19 free fermions in a polyomino of 16 squares

· A B C ·
D E F G H
I J K · ·
L M N · ·
O · P · ·

A to P are unit squares. Spinless fermions fill the lowest 19 levels λₙ of the continuum −∇² in their union, which has hard walls. Bound each level and the total energy. How evenly do they spread?

Bounds are rounded outwards (lower ones down, upper ones up). Gaps and percentages come from the printed bounds.

With area 16, the Li–Yau bound on the sum is 2π×19²/16 ≥ 141.7. Cutting the region into rectangles, and freeing each side that isn't entirely wall, lowers every level. A rectangle's levels are π² times the sum of (half-waves/length)² along x and y:

piece | size | hard on | levels/π²
ABCEFG | 3×2 | top | 0 + (1/4)² = 1/16; (1/3)² + (1/4)² = 25/144; (2/3)² + (1/4)² = 73/144; 0 + (3/4)² = 9/16; (1/3)² + (3/4)² = 97/144; (2/3)² + (3/4)² = 145/144; 1 + (1/4)² = 17/16; too high: 0 + (5/4)² = 25/16
D | 1×1 | left, top | (1/2)² + (1/2)² = 1/2; too high: (1/2)² + (3/2)² = 5/2
H | 1×1 | right, bottom, top | (1/2)² + 1 = 5/4; too high: (3/2)² + 1 = 13/4
IJKLMN | 3×2 | left, right | (1/3)² + 0 = 1/9; (1/3)² + (1/2)² = 13/36; (2/3)² + 0 = 4/9; (2/3)² + (1/2)² = 25/36; 1 + 0 = 1; (1/3)² + 1 = 10/9; 1 + (1/2)² = 5/4; (2/3)² + 1 = 13/9; too high: (4/3)² + 0 = 16/9
O, P | 1×1 | left, right, bottom | 1 + (1/2)² = 5/4; too high: 1 + (3/2)² = 13/4

Hard partitions raise every level:

piece | size | levels/π²
ABC | 3×1 | (1/3)² + 1 = 10/9; (2/3)² + 1 = 13/9; 1 + 1 = 2; too high: (4/3)² + 1 = 25/9
DEFIJKLMN | 3×3 | (1/3)² + (1/3)² = 2/9; (1/3)² + (2/3)² = 5/9; (2/3)² + (1/3)² = 5/9; (2/3)² + (2/3)² = 8/9; (1/3)² + 1 = 10/9; 1 + (1/3)² = 10/9; (2/3)² + 1 = 13/9; 1 + (2/3)² = 13/9; (1/3)² + (4/3)² = 17/9; (4/3)² + (1/3)² = 17/9; 1 + 1 = 2; (2/3)² + (4/3)² = 20/9; (4/3)² + (2/3)² = 20/9; too high: 1 + (4/3)² = 25/9
GH | 2×1 | (1/2)² + 1 = 5/4; 1 + 1 = 2; too high: (3/2)² + 1 = 13/4
O, P | 1×1 | 1 + 1 = 2; too high: 1 + 2² = 5

Crouzeix–Raviart levels μₙ on triangles of diameter at most h give 1/λₙ ≤ 1/μₙ + (0.1893h)² (Liu). This proves λ₂₁ ≥ 21.6, which lets the Lehmann–Goerisch method turn 20 piecewise polynomial Ritz functions into lower bounds. Level by level, there are four lower bounds and two upper ones:

n | ≥ cut | ≥ enclosing 5×5 box | ≥ Liu | ≥ Lehmann | ≤ Ritz | ≤ partitioned
1 | 0.61 | 0.78 | 1.76 | 1.77768 | 1.77769 | 2.20
2 | 1.09 | 1.97 | 3.24 | 3.26401 | 3.26403 | 5.49
3 | 1.71 | 1.97 | 4.97 | 5.01747 | 5.01749 | 5.49
4 | 3.56 | 3.15 | 5.51 | 5.55666 | 5.55668 | 8.78
5 | 4.38 | 3.94 | 6.95 | 7.02662 | 7.02665 | 10.97
6 | 4.93 | 3.94 | 7.90 | 8.00815 | 8.00818 | 10.97
7 | 5.00 | 5.13 | 9.66 | 9.78453 | 9.78459 | 10.97
8 | 5.55 | 5.13 | 10.12 | 10.24903 | 10.24908 | 12.34
9 | 6.64 | 6.71 | 11.26 | 11.41217 | 11.41223 | 14.26
10 | 6.85 | 6.71 | 11.48 | 11.62052 | 11.62058 | 14.26
11 | 9.86 | 7.10 | 12.30 | 12.46694 | 12.46701 | 14.26
12 | 9.93 | 7.89 | 13.63 | 13.82066 | 13.82073 | 18.65
13 | 10.48 | 7.89 | 14.65 | 14.87239 | 14.87250 | 18.65
14 | 10.96 | 9.86 | 15.05 | 15.27962 | 15.27977 | 19.74
15 | 12.33 | 9.86 | 16.10 | 16.35149 | 16.35170 | 19.74
16 | 12.33 | 10.26 | 17.21 | 17.48386 | 17.48430 | 19.74
17 | 12.33 | 10.26 | 18.03 | 18.33571 | 18.33669 | 19.74
18 | 12.33 | 11.44 | 19.21 | 19.55534 | 19.55759 | 19.74
19 | 14.25 | 11.44 | 19.35 | 19.73915 | 19.73922 | 21.94

Below, bracketing sums the cut and partitioned columns, and the finer Liu row and the last row sum theirs. The other rows are separate runs. Rows with a polynomial degree use Lehmann–Goerisch and Ritz, on meshes that are plain or graded towards the re-entrant corners. Liu's totals are compared with the last upper bound.

method | size | total ≥ | total ≤ | gap/upper | time
bracketing | 6 and 5 pieces | 145 | 268 | 46% | –
Liu, h = 0.50 | 362 edges | 182.4 | – | 18% | 40 ms
Liu, h = 0.13 | 6056 edges | 218.3 | – | 1.5% | 0.6 s
degree 2 | 107 functions | no bound, as Ritz value 20 is 23.57 | 238.4 | – | 6 ms
degree 3 | 256 functions | 214.8 | 222.9 | 3.6% | 20 ms
degree 3, graded | 766 functions | 219.3 | 222.2 | 1.3% | 50 ms
degree 5, graded | 3646 functions | 221.6220 | 221.6268 | 0.0022% | 0.2 s

A uniform gas would have 1.19 particles per unit area. The trial determinant has these densities, uncertified:

   · 0.99 1.23 0.98    ·
0.95 1.61 1.60 1.20 0.84
1.29 1.68 1.33    ·    ·
1.21 1.29 1.20    ·    ·
0.80    · 0.80    ·    ·